Order of two Bloch levels at R in a simple cubic lattice with space group Pm3̄m

A particle in the infinite continuum has H = −∇² + V, with

V = 0.1 C₁ − 0.2 C₂ + 0.05 C₃
C₁ = cos x + cos y + cos z
C₂ = cos x cos y cos z
C₃ = cos 2x + cos 2y + cos 2z

Lengths are in units of a/2π and energies of (2πħ/a)²/2m, for a cube of side a. Reciprocal vectors G = (h, j, l) have integer entries, and |G|² = h² + j² + l².

At Bloch vector k = (1/2, 1/2, 1/2), sector A is even under (x, y, z) → (−y, −x, z) and (x, z, y), and odd under (−x, y, z). Sector B is even under (−z, y, −x), (x, y, −z) and (−y, −x, z). Bound their lowest levels, E_A and E_B, and Δ = E_B − E_A. “+ cyclic” adds the two images, under x → y → z → x, of all the terms before it in its sum.

Bounds and percentage ranges are rounded outwards (lower limits down, upper ones up). Percentages, and bounds on Δ for this V, come from the printed numbers.

Term by term V ≥ −(0.1×3 + 0.2×1 + 0.05×3) = −0.65, and subdividing the cell proves V ≥ v = −0.21.

Sector A has symmetrized waves of kinetic energy 0.75, 2.75, 4.75, …, of which ten are needed.

function | kinetic energy t | mean square
f₁ = sin(x/2) sin(y/2) sin(z/2) | 0.75 | 1/8
f₂ = sin(3x/2) sin(y/2) sin(z/2) + cyclic | 2.75 | 3/8
f₃ = sin(3x/2) sin(3y/2) sin(z/2) + cyclic | 4.75 | 3/8
f₄ = sin(5x/2) sin(y/2) sin(z/2) + cyclic | 6.75 | 3/8
f₅ = sin(3x/2) sin(3y/2) sin(3z/2) | 6.75 | 1/8
f₆ = sin(5x/2) sin(3y/2) sin(z/2) + sin(5x/2) sin(y/2) sin(3z/2) + cyclic | 8.75 | 3/4
f₇ = sin(5x/2) sin(3y/2) sin(3z/2) + cyclic | 10.75 | 3/8
f₈ = sin(5x/2) sin(5y/2) sin(z/2) + cyclic | 12.75 | 3/8
f₉ = sin(7x/2) sin(3y/2) sin(z/2) + sin(7x/2) sin(y/2) sin(3z/2) + cyclic | 14.75 | 3/4
f₁₀ = sin(5x/2) sin(5y/2) sin(3z/2) + cyclic | 14.75 | 3/8

C₁f₁ = −(3/2) f₁ + (1/2) f₂
C₂f₁ = −(1/8) f₁ + (1/8) f₂ − (1/8) f₃ + (1/8) f₅
C₃f₁ = −(1/2) f₂ + (1/2) f₄
Vf₁ = −0.125 f₁ + 0.025 f₃ + 0.025 f₄ − 0.025 f₅
C₁f₃ = f₂ − (1/2) f₃ + (3/2) f₅ + (1/2) f₆
C₂f₃ = −(3/8) f₁ + (1/8) f₂ − (1/4) f₄ + (1/8) f₆ − (1/8) f₈ + (1/8) f₁₀
C₃f₃ = −f₂ − (3/2) f₅ + (1/2) f₇ + (1/2) f₉
Vf₃ = 0.075 f₁ + 0.025 f₂ − 0.05 f₃ + 0.05 f₄ + 0.075 f₅ + 0.025 f₆ + 0.025 f₇ + 0.025 f₈ + 0.025 f₉ − 0.025 f₁₀

So f₁ has energy θ = 0.75 − 0.125 = 0.625, and squared couplings (after normalization) w₃ = 0.025²×3 = 0.001875, w₄ = 0.025²×3 = 0.001875 and w₅ = 0.025² = 0.000625. Orthogonal to f₁ and f₃, H ≥ t + v ≥ 2.75 − 0.21 = 2.54. So E = 0.6241 is a lower bound if the Schur complement of H − E on f₁ and f₃ is nonnegative. Each other function lowers that by at most the product of its couplings over t + v − E, which leaves 1/8 × [[a, b], [b, c]], with
a = 0.0009 − 0.0025/5.9159 ≥ 0.00047
c = 12.2277 − 0.001875/1.9159 − 0.013125/5.9159 − 0.00375/7.9159 − 0.001875/9.9159 − 0.001875/11.9159 − 0.005625/13.9159 ≥ 12.22327
|b| = |0.075 − 0.001875/5.9159| ≤ 0.07469
As a > 0 and ac ≥ b², E_A ≥ 0.6241. From above, f₁ + u f₃ has energy (0.625 + 0.15 u + 14.1 u²)/(1 + 3 u²), and u = −0.0061 gives E_A ≤ 0.6246.

Sector B starts at t = 0.75, 2.75, 4.75, …, of which eight are needed.

function | t | mean square
g₁ = cos(x/2) cos(y/2) cos(z/2) | 0.75 | 1/8
g₂ = cos(3x/2) cos(y/2) cos(z/2) + cyclic | 2.75 | 3/8
g₃ = cos(3x/2) cos(3y/2) cos(z/2) + cyclic | 4.75 | 3/8
g₄ = cos(5x/2) cos(y/2) cos(z/2) + cyclic | 6.75 | 3/8
g₅ = cos(3x/2) cos(3y/2) cos(3z/2) | 6.75 | 1/8
g₆ = cos(5x/2) cos(3y/2) cos(z/2) + cos(5x/2) cos(y/2) cos(3z/2) + cyclic | 8.75 | 3/4
g₇ = cos(5x/2) cos(3y/2) cos(3z/2) + cyclic | 10.75 | 3/8
g₈ = cos(7x/2) cos(y/2) cos(z/2) + cyclic | 12.75 | 3/8

C₁g₁ = (3/2) g₁ + (1/2) g₂
C₂g₁ = (1/8) g₁ + (1/8) g₂ + (1/8) g₃ + (1/8) g₅
C₃g₁ = (1/2) g₂ + (1/2) g₄
Vg₁ = 0.125 g₁ + 0.05 g₂ − 0.025 g₃ + 0.025 g₄ − 0.025 g₅
C₁g₂ = (3/2) g₁ + g₂ + g₃ + (1/2) g₄
C₂g₂ = (3/8) g₁ + (1/4) g₂ + (1/8) g₃ + (1/8) g₄ + (1/8) g₆ + (1/8) g₇
C₃g₂ = (3/2) g₁ + g₃ + (1/2) g₆ + (1/2) g₈
Vg₂ = 0.15 g₁ + 0.05 g₂ + 0.125 g₃ + 0.025 g₄ − 0.025 g₇ + 0.025 g₈

Here θ = 0.75 + 0.125 = 0.875, and w₂ = 0.05²×3 = 0.0075, w₃ = 0.025²×3 = 0.001875, w₄ = 0.025²×3 = 0.001875 and w₅ = 0.025² = 0.000625. Keeping g₁ and g₂, with E = 0.87 below 4.75 − 0.21:
a = 0.005 − 0.001875/3.67 − 0.0025/5.67 ≥ 0.00404
c = 5.79 − 0.046875/3.67 − 0.001875/5.67 − 0.001875/9.67 − 0.001875/11.67 ≥ 5.77654
|b| = |0.15 + 0.009375/3.67 − 0.001875/5.67| ≤ 0.15223
As a > 0 and ac ≥ b², E_B ≥ 0.87. From above, g₁ + u g₂ has energy (0.875 + 0.3 u + 8.4 u²)/(1 + 3 u²), and u = −0.026 gives E_B ≤ 0.8712.

So far 0.2454 ≤ Δ ≤ 0.2471, which already puts A lower. Now let P project on a sector's n functions of least kinetic energy, listed above or not. Ritz's upper bound ignores the rest. Schur's lower bound keeps the couplings to them, but lowers V to −0.21 among them. Aronszajn's lowers W = V + 0.21 ≥ 0 to WP(PWP)⁻¹PW, and also bounds the second level, which Temple's inequality needs.

sector | n | Ritz (upper) | Schur | Aronszajn | Temple | (upper − best lower)/splitting | time
A | 1 | 0.62500 | 0.62409 | 0.62410 | 0.62271 | 0.37% | 4 ms
A | 3 | 0.62454 | 0.62412 | 0.62412 | 0.62334 | 0.17% | 4 ms
A | 7 | 0.62413298 | 0.62413287 | 0.62413287 | 0.62413235 | 4.5×10⁻⁵% | 4 ms
B | 1 | 0.8750 | 0.8695 | 0.8696 | 0.8679 | 2.2% | 3 ms
B | 3 | 0.87051 | 0.87010 | 0.87010 | 0.86932 | 0.17% | 2 ms
B | 7 | 0.87012412 | 0.87012385 | 0.87012385 | 0.87012250 | 0.00011% | 2 ms

Hence 0.24599087 ≤ Δ ≤ 0.24599125, and A is lower. Among all the levels at this k (uncertified), E_A is band 1 and E_B is band 8.

First-order perturbation theory gives Δ = 0.25. Second order gives 0.625 − 0.001875/4 − 0.0025/6 ≈ 0.6241146 for A, which is provably too low, by 0.0074% to 0.0075% of |Δ|. For B it gives 0.875 − 0.0075/2 − 0.001875/4 − 0.0025/6 ≈ 0.8703646, which is provably too high, by about 0.098% of |Δ|.

With λV in place of V, the two unrounded second-order sums predict Δ ≈ 0.25 λ − 0.00375 λ².

λ | predicted | certified Δ
−1 | −0.254 | [−0.254, −0.253]
0.25 | 0.0623 | [0.0622, 0.0623]
0.5 | 0.124 | [0.124, 0.125]
1 | 0.246 | [0.245, 0.246]
2 | 0.485 | [0.482, 0.483]
4 | 0.940 | [0.922, 0.923]